Contact forces on a line: energy bounds for AAB, AAC and AABC with masses 1 : 6 : 6

Particles on a continuous line, at zero total momentum, have H = Σpᵢ²/2mᵢ − Σgᵢⱼ δ(xᵢ − xⱼ), with ħ = 1, masses m_A = 1, m_B = 6 and m_C = 6, and couplings g_AA = 1, g_AB = 3, g_AC = 1 and g_BC = 4. Like particles are bosons. Bound the bottom E of the spectrum of AAB, AAC and AABC, and test its stability.

Bounds given as decimals are rounded outwards (lower ones down, upper ones up), and decimal values of ε down. Percentages come from the printed numbers.

Pairs. If the kinetic energy is shared out as Σaᵢⱼpᵢⱼ², with pᵢⱼ conjugate to xᵢ − xⱼ, each attractive pair contributes at least −g²/4a. With μ the reduced mass, the naive a = 1/[2μ(N − 1)], for N particles, drops the pairs' overall motion, and Hall and Post's a = (mᵢ + mⱼ)/(2μΣm) does not. Their optimized version also mixes spectators' momenta into each pᵢⱼ (particles are numbered alphabetically). Percentages are gaps to the best upper bound, relative to its size.
For AAB, the attractive pairs AA and AB get a = (1/2, 7/24) and E ≥ −1/2 + 2 × (−54/7) = −223/14 (72%), or a = (1/4, 49/96) and E ≥ −1 + 2 × (−216/49) = −481/49 (6.3%). With p₁₂ = (p₁ − p₂)/2 and p₁₃ = (p₁ − p₃)/2 − (4/11)p₂, the shares can be a = (0.22986, 0.51626), rounded down, and E ≥ −9.805 (6.2%).
For AAC, the attractive pairs AA and AC get a = (1/2, 7/24) and E ≥ −1/2 + 2 × (−6/7) = −31/14 (50%), or a = (1/4, 49/96) and E ≥ −1 + 2 × (−24/49) = −97/49 (34%). With p₁₂ = (p₁ − p₂)/2 and p₁₃ = (p₁ − p₃)/2 − (1/4)p₂, the shares can be a = (0.5200, 0.4266), rounded down, and E ≥ −1.653 (12%).
For AABC, the attractive pairs AA, AB, AC and BC get a = (1/3, 7/36, 7/36, 1/18) and E ≥ −3/4 + 2 × (−81/7) + 2 × (−9/7) − 72 = −2757/28 (151%), or a = (1/7, 7/24, 7/24, 1/7) and E ≥ −7/4 + 2 × (−54/7) + 2 × (−6/7) − 28 = −1313/28 (20%). With p₁₂ = (p₁ − p₂)/2, p₁₃ = (p₁ − p₃)/2 − (63/158)p₂ − (36/79)p₄, p₁₄ = (p₁ − p₄)/2 − (31/80)p₂ − (71/160)p₃ and p₃₄ = (p₃ − p₄)/2 + (1/16)(p₁ + p₂), the shares can be a = (0.16339, 0.38811, 0.13306, 0.16430), rounded down, and E ≥ −41.23 (5.3%).

Orderings. Cut space into the orderings of the particles, and split each contact's g into shares y and y′ for the two orderings that meet there. In one ordering, give the particles numbers u that step up by y from left to right. Completing the squares |∂ᵢΨ + 2mᵢuᵢΨ|², with Σmu shifted to 0, absorbs those shares and leaves the energy ε = −2[Σmu² − (Σmu)²/Σm], so E ≥ min ε. One choice is y = g/2. Another is Barta's, 2mᵢuᵢ = −∂ᵢ ln ψ for ψ = exp(−Σκᵢⱼ|xᵢ − xⱼ|) with κ = μg, and then ε is ψ's local energy. Mirror images are counted together.
For AAB, κ = 1/2 (AA) and 18/7 (AB).
ordering | ε for y = g/2 | 2mu from ψ | its ε
AAB | −151/16 | −43/14, −29/14, 36/7 | −9.067
ABA | −9 | −43/14, 0, 43/14 | −9.434
Halving is limited by AAB, where u = (0, 1/2, 2) and E ≥ −2[97/4 − (25/2)²/8] = −151/16 (2.2%). Barta's choice is limited by ABA, and gives E ≥ −9.434 (2.2%).
For AAC, κ = 1/2 (AA) and 6/7 (AC).
ordering | ε for y = g/2 | 2mu from ψ | its ε
AAC | −31/16 | −19/14, −5/14, 12/7 | −1.230
ACA | −1 | −19/14, 0, 19/14 | −1.842
Halving is limited by AAC, where u = (0, 1/2, 1) and E ≥ −2[25/4 − (13/2)²/8] = −31/16 (31%). Barta's choice is limited by ACA, and gives E ≥ −1.842 (25%).
For AABC, κ = 1/2 (AA), 18/7 (AB), 6/7 (AC) and 12 (BC).
ordering | ε for y = g/2 | 2mu from ψ | its ε
AABC | −1405/28 | −55/14, −41/14, −48/7, 96/7 | −31.60
AACB | −139/4 | −55/14, −41/14, −72/7, 120/7 | −45.32
ABAC | −255/7 | −55/14, −12, 31/14, 96/7 | −37.85
ABCA | −286/7 | −55/14, −12, 12, 55/14 | −39.44
ACAB | −199/7 | −55/14, −12, −17/14, 120/7 | −44.95
BAAC | −1081/28 | −120/7, 17/14, 31/14, 96/7 | −43.36
Halving is limited by AABC, where u = (0, 1/2, 2, 4) and E ≥ −2[481/4 − (73/2)²/14] = −1405/28 (28%). Barta's choice is limited by AACB, and gives E ≥ −45.32 (16%).

Best shares. Maximizing min ε, with y + y′ ≥ g at each contact, is a convex problem, whose solution is rounded here. The last column compares its multipliers with the orderings' probabilities in the best one-term trial state shown below, each rounded so that they add up to 1. For AAB:
ordering | y | ε | probability
AAB | 0.5, 1.481 | −9.240 | 0.539 / 0.544
ABA | 1.519, 1.519 | −9.230 | 0.461 / 0.456
So E ≥ −9.240, and with six decimals in y, E ≥ −9.23465 (0.0054%, 0.05 s).
For AAC:
ordering | y | ε | probability
AAC | 0.5, 0.391 | −1.483 | 0.559 / 0.591
ACA | 0.609, 0.609 | −1.484 | 0.441 / 0.409
So E ≥ −1.484, and with six decimals in y, E ≥ −1.4831 (0.60%, 0.01 s).
For AABC:
ordering | y | ε | probability
AABC | 0.5, 0.985, 1.932 | −39.26 | 0.210 / 0.233
AACB | 0.5, 0.69, 2.068 | −39.27 | 0.204 / 0.192
ABAC | 1.14, 2.015, 0.141 | −39.26 | 0.098 / 0.104
ABCA | 1.044, 2, 0.859 | −39.27 | 0.369 / 0.362
ACAB | 0.898, 0.31, 1.956 | −39.25 | 0.093 / 0.085
BAAC | 1.86, 0.5, 0.102 | −39.27 | 0.026 / 0.024
So E ≥ −39.27, and with six decimals in y, E ≥ −39.261 (0.25%, 0.03 s).

Upper bounds. The state exp(−Σ c × gap between neighbours) is continuous if each rate c depends only on the two groups that the gap separates, and an ordering then has weight Π1/c, as does its mirror image.
For AAB, ψ has c = 43/14 (A|AB) and 36/7 (B|AA), and the weighted mean of its unrounded ε gives E ≤ −9.233. A sum of six such terms gives −9.23415 (0.04 s).
For AAC, ψ has c = 19/14 (A|AC) and 12/7 (C|AA), and the weighted mean of its unrounded ε gives E ≤ −1.466. Rates (1.3, 1.8) give −1.4713, and a sum of six such terms gives −1.4743 (0.1 s).
For AABC, ψ has c = 55/14 (A|ABC), 120/7 (B|AAC), 96/7 (C|AAB), 48/7 (AA|BC) and 223/14 (AB|AC), and the weighted mean of its unrounded ε gives E ≤ −39.06. Rates (4, 17, 14, 7.1, 16) give −39.114, and a sum of six such terms gives −39.164 (1.1 s).

Result. The same method bounds the fragments, whose energies are the break-up thresholds. For AAB, −9.23465 ≤ E ≤ −9.23415. The thresholds obey E(AB) ≥ −27/7 and E(AA) ≥ −1/4, so AAB is stable by at least 5.3. For AAC, −1.4831 ≤ E ≤ −1.4743. The thresholds obey E(AC) ≥ −3/7 and E(AA) ≥ −1/4, so AAC is stable by at least 1.0. For AABC, −39.261 ≤ E ≤ −39.164. The thresholds obey E(ABC) ≥ −30.665, E(BC) + E(AA) ≥ −24.250, E(AAB) ≥ −9.235 and E(AC) + E(AB) ≥ −4.286, and the rest are no lower than the last, so AABC is stable by at least 8.4.